Choosing among the T1 and T2′ conditions

Example 1: the molecule Cl₂Se (SMILES Cl[Se]Cl) with its Se–Cl3 bond stretched to 3.50 Å, in 3-21G

The molecule Cl₂Se (SMILES Cl[Se]Cl, with its heavy atoms numbered from the left), with its Se–Cl3 bond stretched from 2.14 to 3.50 Å. Its nuclei are fixed at these points, in Å:
Cl1 0.743 −1.807 0
Se −0.857 −0.392 0
Cl3 0.972 2.592 0
We keep 20 electrons in 24 localized RHF/3-21G orbitals, and freeze 48 core electrons. Filled in Hartree–Fock: 1 = s(Cl1), 2 = p(Cl1), 3 = pz(Cl1), 4 = σ(Cl1–Se), 5 = s(Se), 6 = pz(Se), 7 = σ(Se–Cl3), 8 = s(Cl3), 9 = p(Cl3), 10 = pz(Cl3). Empty: 11 = σ*(Cl1–Se), 12 = σ*(Se–Cl3). Outer (empty, and beyond the valence shells): 13–16 = s, px, py, pz on Cl1; 17–20 = s, px, py, pz on Se; 21–24 = s, px, py, pz on Cl3.

H is the Hamiltonian in these orbitals, defined by its integrals rounded to doubles, and E₀ is its lowest singlet energy, in this finite basis and not the continuum. Energies are in millihartree, measured from the Hartree–Fock energy, rounded to −3302.94299 hartree. Hartree–Fock means the solution that our iterations reach, which need not be the lowest. Bounds are proved, rounding errors included, and other numbers are only computed. The bounds are rounded outwards, and the windows between them come from the printed numbers. A solve can stop short of its optimum, usually by under 0.1 millihartree, so two solves of the same program can differ slightly.

A lower bound L comes from a semidefinite program that writes H − L as a sum of squares, plus terms that vanish at this electron number and spin. The P, Q and G conditions supply the squares O†O in which O is a sum of terms a_p a_q (P), of terms a†_p a†_q (Q), or of terms a†_p a_q and a constant (G). The T2′ condition supplies (C + u)†(C + u) + (C + v)(C + v)†, whose three-body parts cancel. Here C is a sum of cubic terms a†_p a_q a_r, and u and v are sums of single annihilators. The T1 condition supplies C†C + CC† with C a sum of terms a_p a_q a_r. For a singlet, T1 and T2′ each split by the spin of C, into a doublet and a quartet part. The quartet part of T2′ has no u or v, so it is plain T2. The dual program minimizes the energy over one- and two-electron density matrices that give the vanishing terms a zero mean and no allowed square a negative one. No real state need have these relaxed density matrices. A square's mean is a quadratic form in its coefficients, so each condition says that this form's matrix has no negative eigenvalue. To write it, we normal-order the terms with respect to Hartree–Fock, and count distinct products of spin-orbital operators as orthonormal.

An upper bound comes from a trial state, for which we try two or more choices of orbitals and starting point, suggested by a rough solve with the whole T2′ doublet, and keep the most promising. Apart from the bound, we compute the state's second-order perturbation correction, from a random sample of its terms if there are too many to sum.

A selected-CI trial state of about 2 million determinants in localized orbitals gives E₀ ≤ −222.2, and second-order perturbation theory would lower its energy by 0.33. P, Q and G give E₀ ≥ −275.7, so the window between the bounds is 53.5 wide.

P, Q, G and the whole T2′ doublet give E₀ ≥ −226.7, a window of 4.5. With all of T1 and the T2 quartet as well, E₀ ≥ −224.9, a window of 2.7.

In full, the cubic conditions have 4600 rows (T1 doublet), 2024 rows (T1 quartet), 13824 rows (T2′ doublet) and 6624 rows (T2 quartet), one for each independent cubic term. We now start again without them, and add only some at a time, chosen by where their three orbital indices lie. Each round tries several additions, and keeps the one that gains most per new row. We stop after nine rounds, or sooner if we have fewer than four additions to try, or if what is left to gain is under 3% of the rise from our first bound to the whole T2′ doublet's. The sets of orbitals are these.
set | what it holds | orbitals
occupied | the filled orbitals | 1–10
empty | the empty orbitals | 11–24
Se | the orbitals that involve Se | 4–7, 11, 12, 17–20
correlated | the orbitals whose occupation changes most in the trial state | 2, 4, 5, 7, 11, 12

Before trying a change, we find the lowest and the fifth-lowest eigenvalue of the enlarged matrix at the present relaxed density matrices, in thousandths. A negative eigenvalue is a violation, and any above −0.05 is shown as 0.

For each cubic condition we consider all its rows, those with a repeated index, and those with at least one, two or three indices in each set. A round's candidates are the ones that would add at least 20 rows and at least 25% to our cubic rows, with only one of each size for each condition. If there are more than nine, we make a quick estimate of the lowest eigenvalue with each, and try the six with the lowest ratio of that to √(new rows), and three others at random.

Round 1. We try 9 of the 43 candidates.
addition | new rows | lowest eigenvalue | fifth
(a) T1 doublet, all three indices in the Se set | 330 | −5.3 | −2.1
(b) T1 doublet, all three indices in the correlated set | 70 | −5.3 | 0
(c) T1 doublet, at least two indices in the correlated set | 718 | −10.0 | −3.1
(d) T2′ doublet, all three indices in the Se set | 1000 | −13.9 | −6.3
(e) T2′ doublet, all three indices in the correlated set | 216 | −13.0 | −2.5
(f) T2′ doublet, at least two indices in the correlated set | 2160 | −17.4 | −9.0
(g) T2 quartet, at least one index in the Se set | 5350 | −14.8 | −9.7
(h) T2 quartet, all three indices in the correlated set | 90 | −5.4 | −1.7
(i) T2 quartet, a repeated index | 552 | −6.1 | −1.3
Gains (here and below, from the unrounded bounds), largest first: (g) 11.7, (f) 6.2, (d) 6.1, (c) 0.85, (i) 0.77, (a) 0.70, (h) 0.25, (e) 0.24, (b) 0.01.
We add (d), which gives E₀ ≥ −269.6, a window of 47.4.

Round 2, with 1000 rows of T2′ doublet. We try 9 of the 40 candidates.
addition | new rows | lowest eigenvalue | fifth
(a) T1 doublet, at least one index in the correlated set | 2662 | −5.7 | −5.1
(b) T1 quartet, at least two indices in the correlated set | 290 | −4.9 | −1.7
(c) T2′ doublet, at least two indices in the occupied set | 4848 | −22.8 | −11.5
(d) T2′ doublet, at least one index in the occupied set | 10296 | −28.1 | −19.2
(e) T2′ doublet, at least one index in the Se set | 10080 | −28.6 | −16.2
(f) T2′ doublet, at least one index in the correlated set | 7117 | −26.1 | −16.4
(g) T2′ doublet, a repeated index | 1400 | −13.1 | −8.0
(h) T2 quartet, all three indices in the Se set | 450 | −1.1 | 0
(i) T2 quartet, all three indices in the empty set | 1274 | −1.3 | −0.6
Gains, largest first: (d) 40.5, (e) 26.4, (f) 26.1, (c) 23.4, (g) 10.4, (a) 6.3, (b) 0.52, (i) 0.04, (h) 0.01.
We add (g), which gives E₀ ≥ −259.1, a window of 36.9.

Round 3, with 2400 rows of T2′ doublet. We try 9 of the 33 candidates.
addition | new rows | lowest eigenvalue | fifth
(a) T1 quartet, at least two indices in the Se set | 750 | −3.7 | −1.0
(b) T2′ doublet, at least two indices in the occupied set | 4260 | −13.1 | −6.6
(c) T2′ doublet, at least one index in the occupied set | 9360 | −15.6 | −11.0
(d) T2′ doublet, at least one index in the Se set | 9240 | −15.5 | −10.5
(e) T2′ doublet, at least two indices in the correlated set | 1380 | −6.8 | −4.1
(f) T2′ doublet, at least one index in the correlated set | 6588 | −12.9 | −10.1
(g) T2′ doublet, in full | 11424 | −16.3 | −11.6
(h) T2 quartet, at least two indices in the empty set | 4144 | −2.0 | −1.7
(i) T2 quartet, at least two indices in the correlated set | 1008 | −1.2 | −0.5
Gains, largest first: (g) 32.4, (c) 31.7, (f) 23.9, (d) 22.7, (b) 18.9, (e) 9.1, (h) 2.4, (a) 0.23, (i) 0.05.
We add (e), which gives E₀ ≥ −250.1, a window of 27.9.

Round 4, with 3780 rows of T2′ doublet. We try 9 of the 28 candidates.
addition | new rows | lowest eigenvalue | fifth
(a) T1 quartet, at least one index in the Se set | 1660 | −3.6 | −3.1
(b) T1 quartet, at least two indices in the empty set | 1274 | −2.9 | −1.0
(c) T1 quartet, at least one index in the empty set | 1904 | −3.7 | −3.0
(d) T1 quartet, at least one index in the correlated set | 1208 | −3.3 | −2.5
(e) T2′ doublet, at least two indices in the occupied set | 3396 | −6.3 | −4.1
(f) T2′ doublet, at least one index in the occupied set | 8028 | −8.3 | −6.2
(g) T2′ doublet, at least one index in the correlated set | 5208 | −7.0 | −4.5
(h) T2′ doublet, in full | 10044 | −8.9 | −6.6
(i) T2 quartet, all three indices in the empty set | 1274 | 0 | 0
Gains, largest first: (h) 23.3, (f) 22.8, (g) 14.8, (e) 13.6, (c) 2.6, (a) 1.5, (d) 1.4, (b) 0.07, (i) 0.01.
We add (e), which gives E₀ ≥ −236.5, a window of 14.3.

Round 5, with 7176 rows of T2′ doublet. We try 9 of the 19 candidates.
addition | new rows | lowest eigenvalue | fifth
(a) T1 doublet, at least one index in the Se set | 3690 | −3.3 | −2.8
(b) T1 doublet, at least one index in the empty set | 4270 | −3.5 | −3.1
(c) T1 doublet, at least one index in the correlated set | 2662 | −3.3 | −2.9
(d) T1 quartet, at least one index in the empty set | 1904 | −2.9 | −1.9
(e) T1 quartet, in full | 2024 | −2.9 | −1.9
(f) T2′ doublet, at least one index in the correlated set | 3012 | −3.5 | −1.7
(g) T2 quartet, at least one index in the Se set | 5350 | −2.2 | −0.6
(h) T2 quartet, at least one index in the correlated set | 3870 | −2.0 | −0.5
(i) T2 quartet, in full | 6624 | −2.2 | −0.7
Gains, largest first: (f) 8.0, (b) 2.8, (a) 1.1, (c) 1.1, (e) 0.95, (i) 0.94, (d) 0.89, (g) 0.14, (h) 0.05.
We add (f), which gives E₀ ≥ −228.5, a window of 6.3.

Round 6, with 10188 rows of T2′ doublet. We try 9 of the 11 candidates.
addition | new rows | lowest eigenvalue | fifth
(a) T1 doublet, at least one index in the Se set | 3690 | −2.8 | −2.2
(b) T1 doublet, at least one index in the empty set | 4270 | −2.8 | −2.6
(c) T1 doublet, at least one index in the correlated set | 2662 | −2.7 | −2.2
(d) T1 doublet, in full | 4600 | −2.9 | −2.6
(e) T2′ doublet, in full | 3636 | −1.2 | −0.7
(f) T2 quartet, at least one index in the Se set | 5350 | −1.5 | −0.4
(g) T2 quartet, at least two indices in the empty set | 4144 | 0 | 0
(h) T2 quartet, at least one index in the empty set | 6174 | −0.7 | −0.1
(i) T2 quartet, at least one index in the correlated set | 3870 | −1.5 | −0.3
Gains, largest first: (e) 1.8, (b) 1.7, (d) 1.7, (a) 0.93, (c) 0.87, (h) 0.12, (f) 0.04, (g) 0.04, (i) 0.03.
We add (e), which gives E₀ ≥ −226.7, a window of 4.5.

Round 7, with 13824 rows of T2′ doublet.
addition | new rows | lowest eigenvalue | fifth
(a) T1 doublet, at least one index in the Se set | 3690 | −2.6 | −2.2
(b) T1 doublet, at least one index in the empty set | 4270 | −2.6 | −2.4
(c) T1 doublet, in full | 4600 | −2.7 | −2.5
(d) T2 quartet, at least one index in the Se set | 5350 | −1.2 | −0.3
(e) T2 quartet, at least two indices in the empty set | 4144 | 0 | 0
(f) T2 quartet, at least one index in the empty set | 6174 | −0.6 | −0.1
(g) T2 quartet, at least one index in the correlated set | 3870 | −1.2 | −0.3
(h) T2 quartet, in full | 6624 | −1.3 | −0.4
Gains, largest first: (b) 1.6, (c) 1.6, (a) 1.0, (e) 0.02, (f) 0.02, (d) 0.00, (g) 0.00, (h) 0.00.
We add (b), which gives E₀ ≥ −225.2, a window of 3.0.

Example 2: [HC≡C···H···SiH₃]⁺ with H1 1.17 Å from C2 and 1.86 Å from Si (singlet), in the valence orbitals of 6-31G

The definitions and methods carry over from above, with every symbol now referring to this example.

The reacting complex [HC≡C···H···SiH₃]⁺, with H1 1.17 Å from C2 and 1.86 Å from Si, in a straight line. Its nuclei are fixed at these points, in Å:
H1 0 −0.273 0
C2 0 −1.443 0
C3 0 −2.637 0
H4 0 −3.687 0
Si 0 1.587 0
H6 −0.689 2.074 −1.193
H7 −0.689 2.074 1.193
H8 1.377 2.074 0
We keep 16 electrons in 17 localized RHF/6-31G valence orbitals, freeze 14 core electrons and leave out everything beyond the span of the intrinsic atomic orbitals (built on a minimal ANO-RCC basis). Filled in Hartree–Fock: 1 = σ(H1–C2), 2 = σ(C2–C3), 3 = πx(C2–C3), 4 = πz(C2–C3), 5 = σ(C3–H4), 6 = σ(Si–H6), 7 = σ(Si–H7), 8 = σ(Si–H8). Empty: 9 = σ*(H1–C2), 10 = σ*(C2–C3), 11 = πx*(C2–C3), 12 = πz*(C2–C3), 13 = σ*(C3–H4), 14 = py(Si), 15 = σ*(Si–H6), 16 = σ*(Si–H7), 17 = σ*(Si–H8).

Energies are in millihartree, measured from the Hartree–Fock energy, rounded to −367.02224 hartree.

A selected-CI trial state of about 1 million determinants in localized orbitals gives E₀ ≤ −214.4, and second-order perturbation theory would lower its energy by 0.04. P, Q and G give E₀ ≥ −277.1, so the window between the bounds is 62.7 wide.

P, Q, G and the whole T2′ doublet give E₀ ≥ −216.5, a window of 2.1. All of T1 and the T2 quartet add less than 0.1 to that.

In full, the cubic conditions have 1632 rows (T1 doublet), 680 rows (T1 quartet), 4913 rows (T2′ doublet) and 2312 rows (T2 quartet), one for each independent cubic term. The sets of orbitals are these.
set | what it holds | orbitals
occupied | the filled orbitals | 1–8
π | the π bonds and antibonds | 3, 4, 11, 12
Si | the orbitals that involve Si | 6–8, 14–17

Round 1. We try 9 of the 42 candidates.
addition | new rows | lowest eigenvalue | fifth
(a) T1 doublet, all three indices in the π set | 20 | −16.0 | −10.1
(b) T1 doublet, all three indices in the Si set | 112 | −14.5 | −12.2
(c) T1 quartet, at least one index in the π set | 394 | −11.2 | −8.6
(d) T1 quartet, all three indices in the Si set | 35 | −8.1 | −4.9
(e) T2′ doublet, all three indices in the π set | 64 | −16.8 | −13.5
(f) T2′ doublet, all three indices in the Si set | 343 | −27.8 | −20.7
(g) T2 quartet, at least one index in the occupied set | 1988 | −14.5 | −13.9
(h) T2 quartet, all three indices in the π set | 24 | −6.8 | 0
(i) T2 quartet, in full | 2312 | −16.2 | −14.2
Gains (here and below, from the unrounded bounds), largest first: (i) 29.8, (g) 27.3, (f) 14.3, (b) 11.3, (c) 5.0, (d) 3.4, (e) 2.6, (a) 2.2, (h) 1.2.
We add (a), which gives E₀ ≥ −274.9, a window of 60.5.

Round 2, with 20 rows of T1 doublet. We try 9 of the 41 candidates.
addition | new rows | lowest eigenvalue | fifth
(a) T1 doublet, all three indices in the Si set | 112 | −14.5 | −11.9
(b) T1 doublet, in full | 1612 | −16.0 | −15.1
(c) T1 quartet, at least two indices in the π set | 82 | −10.9 | −7.2
(d) T1 quartet, all three indices in the Si set | 35 | −8.0 | −5.0
(e) T2′ doublet, all three indices in the π set | 64 | −7.6 | −5.2
(f) T2′ doublet, all three indices in the Si set | 343 | −27.4 | −20.5
(g) T2′ doublet, at least two indices in the Si set | 1813 | −32.0 | −23.5
(h) T2 quartet, at least two indices in the occupied set | 1052 | −12.4 | −9.8
(i) T2 quartet, all three indices in the π set | 24 | −8.9 | 0
Gains, largest first: (b) 34.5, (g) 18.8, (f) 13.9, (h) 11.4, (a) 10.7, (d) 3.3, (c) 2.5, (e) 1.3, (i) 1.0.
We add (a), which gives E₀ ≥ −264.2, a window of 49.8.

Round 3, with 132 rows of T1 doublet. We try 9 of the 39 candidates.
addition | new rows | lowest eigenvalue | fifth
(a) T1 quartet, at least two indices in the π set | 82 | −5.5 | −4.2
(b) T2′ doublet, at least two indices in the occupied set | 2240 | −28.1 | −16.1
(c) T2′ doublet, at least one index in the occupied set | 4184 | −38.8 | −29.5
(d) T2′ doublet, all three indices in the π set | 64 | −6.1 | −4.4
(e) T2′ doublet, at least one index in the π set | 2716 | −35.9 | −20.2
(f) T2′ doublet, at least two indices in the Si set | 1813 | −15.3 | −12.9
(g) T2′ doublet, at least one index in the Si set | 3913 | −26.1 | −24.1
(h) T2′ doublet, a repeated index | 833 | −17.2 | −11.5
(i) T2 quartet, at least two indices in the π set | 310 | −8.0 | −7.0
Gains, largest first: (c) 46.4, (b) 30.9, (e) 25.5, (g) 13.0, (h) 12.6, (f) 8.6, (i) 2.5, (a) 1.6, (d) 1.1.
We add (a), which gives E₀ ≥ −262.7, a window of 48.3.

Round 4, with 132 rows of T1 doublet and 82 rows of T1 quartet. We try 9 of the 36 candidates.
addition | new rows | lowest eigenvalue | fifth
(a) T1 doublet, a repeated index | 218 | −5.9 | −2.7
(b) T1 doublet, in full | 1500 | −14.9 | −11.3
(c) T2′ doublet, at least two indices in the occupied set | 2240 | −24.9 | −16.4
(d) T2′ doublet, at least one index in the occupied set | 4184 | −37.0 | −27.2
(e) T2′ doublet, all three indices in the π set | 64 | −5.9 | −3.3
(f) T2′ doublet, at least one index in the π set | 2716 | −31.6 | −18.2
(g) T2′ doublet, a repeated index | 833 | −16.4 | −12.3
(h) T2′ doublet, in full | 4913 | −39.1 | −28.4
(i) T2 quartet, at least one index in the π set | 1298 | −12.1 | −7.7
Gains, largest first: (h) 46.2, (d) 44.8, (c) 29.3, (f) 24.0, (b) 22.3, (g) 11.6, (i) 10.3, (a) 2.5, (e) 1.1.
We add (e), which gives E₀ ≥ −261.5, a window of 47.1.

Round 5, with 132 rows of T1 doublet, 82 rows of T1 quartet and 64 rows of T2′ doublet. We try 9 of the 35 candidates.
addition | new rows | lowest eigenvalue | fifth
(a) T1 doublet, all three indices in the occupied set | 158 | −2.7 | −0.6
(b) T2′ doublet, at least two indices in the occupied set | 2208 | −23.8 | −16.0
(c) T2′ doublet, at least one index in the occupied set | 4128 | −36.4 | −27.3
(d) T2′ doublet, at least two indices in the π set | 624 | −14.0 | −8.8
(e) T2′ doublet, at least one index in the π set | 2652 | −31.4 | −19.4
(f) T2′ doublet, a repeated index | 793 | −16.8 | −12.7
(g) T2′ doublet, in full | 4849 | −38.3 | −28.8
(h) T2 quartet, at least two indices in the Si set | 847 | −5.2 | −4.6
(i) T2 quartet, a repeated index | 272 | −4.4 | −2.2
Gains, largest first: (g) 45.0, (c) 43.7, (b) 28.5, (e) 22.8, (f) 12.4, (d) 8.4, (h) 2.8, (i) 0.96, (a) 0.61.
We add (f), which gives E₀ ≥ −249.2, a window of 34.8.

Round 6, with 132 rows of T1 doublet, 82 rows of T1 quartet and 857 rows of T2′ doublet. We try 9 of the 27 candidates.
addition | new rows | lowest eigenvalue | fifth
(a) T1 doublet, at least two indices in the occupied set | 690 | −6.2 | −4.9
(b) T1 doublet, at least one index in the occupied set | 1282 | −7.3 | −6.0
(c) T2′ doublet, all three indices in the occupied set | 336 | −4.3 | −2.7
(d) T2′ doublet, at least two indices in the occupied set | 1836 | −15.3 | −9.5
(e) T2′ doublet, at least one index in the occupied set | 3552 | −23.5 | −14.8
(f) T2′ doublet, at least two indices in the π set | 468 | −12.1 | −5.9
(g) T2′ doublet, at least one index in the π set | 2340 | −17.9 | −12.3
(h) T2′ doublet, at least two indices in the Si set | 1470 | −12.2 | −8.3
(i) T2′ doublet, in full | 4056 | −23.9 | −15.9
Gains, largest first: (i) 32.6, (e) 32.5, (d) 24.8, (g) 22.2, (f) 15.3, (b) 8.7, (h) 7.7, (a) 4.3, (c) 0.72.
We add (f), which gives E₀ ≥ −233.9, a window of 19.5.

Round 7, with 132 rows of T1 doublet, 82 rows of T1 quartet and 1325 rows of T2′ doublet. We try 9 of the 21 candidates.
addition | new rows | lowest eigenvalue | fifth
(a) T1 doublet, at least two indices in the occupied set | 690 | −2.9 | −1.9
(b) T1 quartet, in full | 598 | −2.8 | −1.9
(c) T2′ doublet, at least two indices in the occupied set | 1614 | −9.1 | −6.2
(d) T2′ doublet, at least one index in the occupied set | 3126 | −14.8 | −10.2
(e) T2′ doublet, at least one index in the π set | 1872 | −8.6 | −7.4
(f) T2′ doublet, at least two indices in the Si set | 1470 | −11.1 | −6.7
(g) T2′ doublet, at least one index in the Si set | 3108 | −14.4 | −8.4
(h) T2′ doublet, in full | 3588 | −15.1 | −11.1
(i) T2 quartet, at least two indices in the Si set | 847 | −2.5 | −1.8
Gains, largest first: (h) 17.4, (d) 17.2, (c) 12.9, (g) 10.8, (f) 7.9, (e) 6.9, (i) 1.4, (a) 1.3, (b) 0.79.
We add (c), which gives E₀ ≥ −221.0, a window of 6.6.

Round 8, with 132 rows of T1 doublet, 82 rows of T1 quartet and 2939 rows of T2′ doublet. We try 9 of the 15 candidates.
addition | new rows | lowest eigenvalue | fifth
(a) T1 doublet, at least one index in the Si set | 1190 | −0.8 | −0.3
(b) T2′ doublet, at least one index in the occupied set | 1512 | −3.1 | −2.0
(c) T2′ doublet, at least one index in the π set | 1008 | −2.1 | −1.1
(d) T2′ doublet, at least two indices in the Si set | 852 | −3.1 | −1.8
(e) T2′ doublet, at least one index in the Si set | 1734 | −3.7 | −2.4
(f) T2′ doublet, in full | 1974 | −3.8 | −2.5
(g) T2 quartet, at least two indices in the occupied set | 1052 | −0.3 | 0
(h) T2 quartet, at least one index in the Si set | 1862 | −0.8 | −0.2
(i) T2 quartet, in full | 2312 | −0.8 | −0.2
Gains, largest first: (f) 4.5, (b) 4.3, (e) 3.5, (d) 2.4, (c) 0.72, (a) 0.22, (i) 0.15, (h) 0.13, (g) 0.01.
We add (b), which gives E₀ ≥ −216.7, a window of 2.3.